Rydberg blockade on an 8-site fragment of the body-centred cubic lattice, at detuning Δ = 1.5

Among 8 atoms, the blockaded pairs are 1–3, 1–4, 2–5, 2–6, 3–5, 3–7, 4–5, 4–6, 4–7, 5–8, 6–8. No such pair may be doubly excited. In units of half the Rabi frequency, H = −Σ σˣᵢ − Δk on the allowed configurations, where k counts excited atoms and Δ = 1.5. Bound the lowest energy E₀.

Bounds, including those on Hψ/ψ, ⟨k⟩ and the cliques' levels, are rounded outwards (lower ones down, upper ones up). Widths come from the printed bounds.

Keeping the blockade only inside the cliques {1,4}, {2,6}, {3,7}, {5,8} enlarges the space, which can only lower the energy. Each clique is then a superatom whose drive grows as √size, with lowest level −(1.5 + √(2.25 + 4×2))/2 > −2.351, so E₀ ≥ −4×2.351 = −9.404.

Off-diagonal elements are ≤ 0, so E₀ ≥ min Hψ/ψ for any ψ > 0 (Barta). The N(k) configurations with k excitations leave at most F(k) atoms free to be excited. Take ψ = 1.17ᵏ. Then Hψ/ψ (last column) is lowest for an excited set that leaves the most free:
k | N | such a set | its free atoms | F | −k/1.17 − 1.5k − 1.17F ≥
0 | 1 | {} | {1…8} | 8 | −9.36
1 | 8 | {1} | {2,5,6,7,8} | 5 | −8.21
2 | 17 | {1,7} | {2,5,6,8} | 4 | −9.39
3 | 12 | {1,2,7} | {8} | 1 | −8.24
4 | 3 | {1,2,7,8} | {} | 0 | −9.42
So this ψ gives E₀ ≥ −9.42. From above, ψ = 1.8ᵏ weights the rows by N×3.24ᵏ ≈ 1, 25.9, 178, 408, 331. The unrounded weights give ⟨k⟩ ≥ 3.103, so E₀ ≤ −(1.5 + 2/1.8)⟨k⟩ ≤ −8.10.

Now let ψ be any function of k. Barta gives E₀ ≥ −8.79 if every ratio r(k) = ψ(k+1)/ψ(k) has F(k)r(k) ≤ 8.79 − 1.5k − k/r(k−1). Rounding each down:
  r(0) = 8.79/8 → 1.098
  r(1) = (8.79 − 1.5 − 1/1.098)/5 → 1.275
  r(2) = (8.79 − 3 − 2/1.275)/4 → 1.055
  r(3) = (8.79 − 4.5 − 3/1.055)/1 → 1.446
and finally 8.79 − 6 − 4/1.446 ≈ 0.024 ≥ 0. This is a tridiagonal eigenproblem with squared off-diagonals (k+1)F(k) = 8, 10, 12, 4. Rayleigh's upper bound replaces F(k) by its mean (k+1)N(k+1)/N(k), giving 8, 2²×17/8 ≈ 8.50, 3²×12/17 ≈ 6.35, 4²×3/12 ≈ 4.00.

Barta's and Rayleigh's bounds, each optimized separately, with parameters counted after symmetry and widths relative to the 2.2456 that driving provably gains below −6:
  ψ(k), from the two tridiagonal eigenvalues (4 parameters): [−8.7840, −8.1302], 29%
  a factor per excited atom (3 parameters): [−9.4032, −8.1525], 56%
  × a function of k (6 parameters): [−8.7840, −8.1750], 27%
  × a factor per free atom (9 parameters): [−8.3069, −8.2430], 2.8%
  × second-neighbour pair factors (12 parameters): [−8.2589, −8.2450], 0.62%
  eigenvector (all 41 configurations): [−8.2457, −8.2456]

Eigenvectors also give E₀ ≥ −7.5213 at Δ = 1.25 and −9.0128 at 1.75. By concavity in Δ, the ground state's ⟨k⟩ lies between 4(8.2456 − 7.5213) = 2.8972 and 4(9.0128 − 8.2456) = 3.0688.